Ground-state bootstrap of a soft mode with three components

On the whole of ℝ³, with ħ = 1, H = ½(p_x² + p_y² + p_z²) + V and
  V = −3(x² + y² + z²) − 0.5(x² + y² + z²)² − (x²y² + x²z² + y²z²) + 0.5(x² + y² + z²)³ − 3x + 3x².
Bound the ground energy E₀ on both sides.

Bounds, including derived ones, are rounded outwards (lower ones down, upper ones up). Widths and growth factors come from the printed numbers.

Expanded, V = 0.5x⁶ + 1.5x⁴y² + 1.5x⁴z² + 1.5x²y⁴ + 3x²y²z² + 1.5x²z⁴ + 0.5y⁶ + 1.5y⁴z² + 1.5y²z⁴ + 0.5z⁶ − 0.5x⁴ − 2x²y² − 2x²z² − 0.5y⁴ − 2y²z² − 0.5z⁴ − 3y² − 3z² − 3x. The ground state is invariant under z → −z, y → −y and (y, z) → (z, y). The partial derivatives of V are
  V_x = 3x⁵ + 6x³y² + 6x³z² + 3xy⁴ + 6xy²z² + 3xz⁴ − 2x³ − 4xy² − 4xz² − 3
  V_y = 3x⁴y + 6x²y³ + 6x²yz² + 3y⁵ + 6y³z² + 3yz⁴ − 4x²y − 2y³ − 4yz² − 6y
  V_z = 3x⁴z + 6x²y²z + 6x²z³ + 3y⁴z + 6y²z³ + 3z⁵ − 4x²z − 4y²z − 2z³ − 6z
Stationarity, ⟨[H, O]⟩ = 0, gives
  O = xp_x: ⟨p_x²⟩ = 3⟨x⁶⟩ + 6⟨x⁴y²⟩ + 6⟨x⁴z²⟩ + 3⟨x²y⁴⟩ + 6⟨x²y²z²⟩ + 3⟨x²z⁴⟩ − 2⟨x⁴⟩ − 4⟨x²y²⟩ − 4⟨x²z²⟩ − 3⟨x⟩
  O = yp_y: ⟨p_y²⟩ = 3⟨x⁴y²⟩ + 6⟨x²y⁴⟩ + 6⟨x²y²z²⟩ + 3⟨y⁶⟩ + 6⟨y⁴z²⟩ + 3⟨y²z⁴⟩ − 4⟨x²y²⟩ − 2⟨y⁴⟩ − 4⟨y²z²⟩ − 6⟨y²⟩
  O = p_x: 3⟨x⁵⟩ + 6⟨x³y²⟩ + 6⟨x³z²⟩ + 3⟨xy⁴⟩ + 6⟨xy²z²⟩ + 3⟨xz⁴⟩ − 2⟨x³⟩ − 4⟨xy²⟩ − 4⟨xz²⟩ − 3 = 0
So E₀ = ⟨ε⟩, with ε = 2x⁶ + 6x⁴y² + 6x⁴z² + 6x²y⁴ + 12x²y²z² + 6x²z⁴ + 2y⁶ + 6y⁴z² + 6y²z⁴ + 2z⁶ − 1.5x⁴ − 6x²y² − 6x²z² − 1.5y⁴ − 6y²z² − 1.5z⁴ − 6y² − 6z² − 4.5x.

Every state has ⟨O†O⟩ ≥ 0, and the ground state also has ⟨O†[H, O]⟩ ≥ 0, as O cannot lower its energy. For O = ∂_x + W, with a polynomial W, these are ⟨P⟩ ≥ 0 and ⟨N⟩ ≥ 0, where
  P = xV_x + W² − W_x, N = ½V_xx − 2WV_x + 0.5|∇W|², and likewise in the other variables.

From below:
  O = ∂_x − 1.9 + 0.5x + 0.4x² + 0.4y² + 0.4z² + 0.8x³ + xy² + xz²: P₁ = 3.64x⁶ + 7.6x⁴y² + 7.6x⁴z² + 4x²y⁴ + 8x²y²z² + 4x²z⁴ + 0.64x⁵ + 1.44x³y² + 1.44x³z² + 0.8xy⁴ + 1.6xy²z² + 0.8xz⁴ − 1.04x⁴ − 2.68x²y² − 2.68x²z² + 0.16y⁴ + 0.32y²z² + 0.16z⁴ − 2.64x³ − 3.4xy² − 3.4xz² − 3.67x² − 2.52y² − 2.52z² − 5.7x + 3.11
  O = ∂_y − 0.7y + 0.1xy + 0.1x²y + y³ + 0.8yz²: P₂ = 3.01x⁴y² + 6.2x²y⁴ + 6.16x²y²z² + 4y⁶ + 7.6y⁴z² + 3.64y²z⁴ + 0.02x³y² + 0.2xy⁴ + 0.16xy²z² − 4.13x²y² − 3.4y⁴ − 5.12y²z² − 0.14xy² − 0.1x² − 8.51y² − 0.8z² − 0.1x + 0.7
  O = ∂_z − 0.7z + 0.1xz + 0.1x²z + 0.8y²z + z³: P₃ = 3.01x⁴z² + 6.16x²y²z² + 6.2x²z⁴ + 3.64y⁴z² + 7.6y²z⁴ + 4z⁶ + 0.02x³z² + 0.16xy²z² + 0.2xz⁴ − 4.13x²z² − 5.12y²z² − 3.4z⁴ − 0.14xz² − 0.1x² − 0.8y² − 8.51z² − 0.1x + 0.7
  ε − 0.5P₁ − 0.5P₂ − 0.5P₃ = 0.18x⁶ + 0.695x⁴y² + 0.695x⁴z² + 0.9x²y⁴ + 1.84x²y²z² + 0.9x²z⁴ + 0.38y⁴z² + 0.38y²z⁴ − 0.32x⁵ − 0.73x³y² − 0.73x³z² − 0.5xy⁴ − 0.96xy²z² − 0.5xz⁴ − 0.98x⁴ − 2.595x²y² − 2.595x²z² + 0.12y⁴ − 1.04y²z² + 0.12z⁴ + 1.32x³ + 1.77xy² + 1.77xz² + 1.935x² − 0.085y² − 0.085z² − 1.55x − 2.255
This is −2.54 plus a sum of squares, whose exact Gram blocks have sizes 8, 3 and 2.
Hence E₀ ≥ −2.54.

Give weight 1 to x, y and z and weight 3 to each momentum. Both conditions, for all O up to a total weight, and stationarity, for products of two such O, form a semidefinite program in the moments. Its least and greatest ⟨H⟩ bound E₀, and its duals are checked exactly. The width between the bounds is relative to the zero-point energy, E₀ − min V ≈ 3.94.

constraints | free moments | lower | upper | width | seconds
⟨V⟩ with position moments only | 19 | −5.9865 | none | — | 0.02
weight 3, without ⟨O†[H, O]⟩ ≥ 0 | 18 | −2.44 | none | — | 0.04
weight 3 (23 operators) | 24 | −2.44 | −0.05 | 0.61 | 0.06
weight 4 (47 operators) | 52 | −2.088 | −1.70 | 0.098 | 0.2
weight 5 (86 operators) | 94 | −2.0517 | −1.82 | 0.059 | 0.9
weight 6 (150 operators) | 150 | −2.04533 | −2.026 | 0.0049 | 5
weight 7 (249 operators) | 239 | −2.0452312 | −2.04522613 | 1.3×10⁻⁶ | 48

Trial states give E₀ ≤ −1.75 (Hartree product) and E₀ ≤ −2.04509 (24 oscillator states a variable). The bootstrap's upper bound passes the first at weight 5.

With constraints left out at weight 5, each bound's distance from the opposite end of the best interval, [−2.0452312, −2.04522613], grows by the factor in brackets:

restriction | lower | upper
no O above weight 3 mixes three variables | −2.0534 (×1.3) | −1.79 (×1.1)
⟨O†[H, O]⟩ ≥ 0 only to weight 4, stationarity kept | −2.060 (×2.3) | −1.80 (×1.1)
⟨O†O⟩ only to weight 4 | −2.066 (×3.2) | −1.74 (×1.4)
no O of weight 5 acts on x | −2.070 (×3.8) | −1.76 (×1.3)
no O of weight 5 acts on y or z | −2.081 (×5.5) | −1.72 (×1.4)

The same constraints bound other means. The further columns are uncertified.

mean of | certified at weight 5 | a loose optimum at weight 3, without ⟨O†[H, O]⟩ ≥ 0 | Hartree product state
x | [0.504, 0.557] | 0.47 | 0.54
x² | [0.432, 0.493] | 0.38 | 0.46
y² | [0.521, 0.606] | 0.70 | 0.47
x²y² | [0.208, 0.228] | 0.26 | 0.22
y²z² | [0.210, 0.283] | 0.51 | 0.22
x⁴ | [0.394, 0.492] | 0.31 | 0.41
p_x² | [1.563, 1.576] | 1.62 | 1.59

O = y − 0.06xy − 0.03x²y − 0.15y³ − 0.1yz² has zero mean, ⟨O[H, O]⟩ ≤ 0.2581 and ⟨O²⟩ ≥ 0.296, so E₁ − E₀ ≤ 0.872 (diagonalization gives 0.813). The variance of y is at least 0.521, so the dipole sum rule makes its polarizability at least 4 × 0.521² ≥ 1.085. The harmonic approximation min V + ½Σω, with min V ≈ −5.986 and ω ≈ 1.83, 2.42, 6.13, gives −0.796, which is provably too high.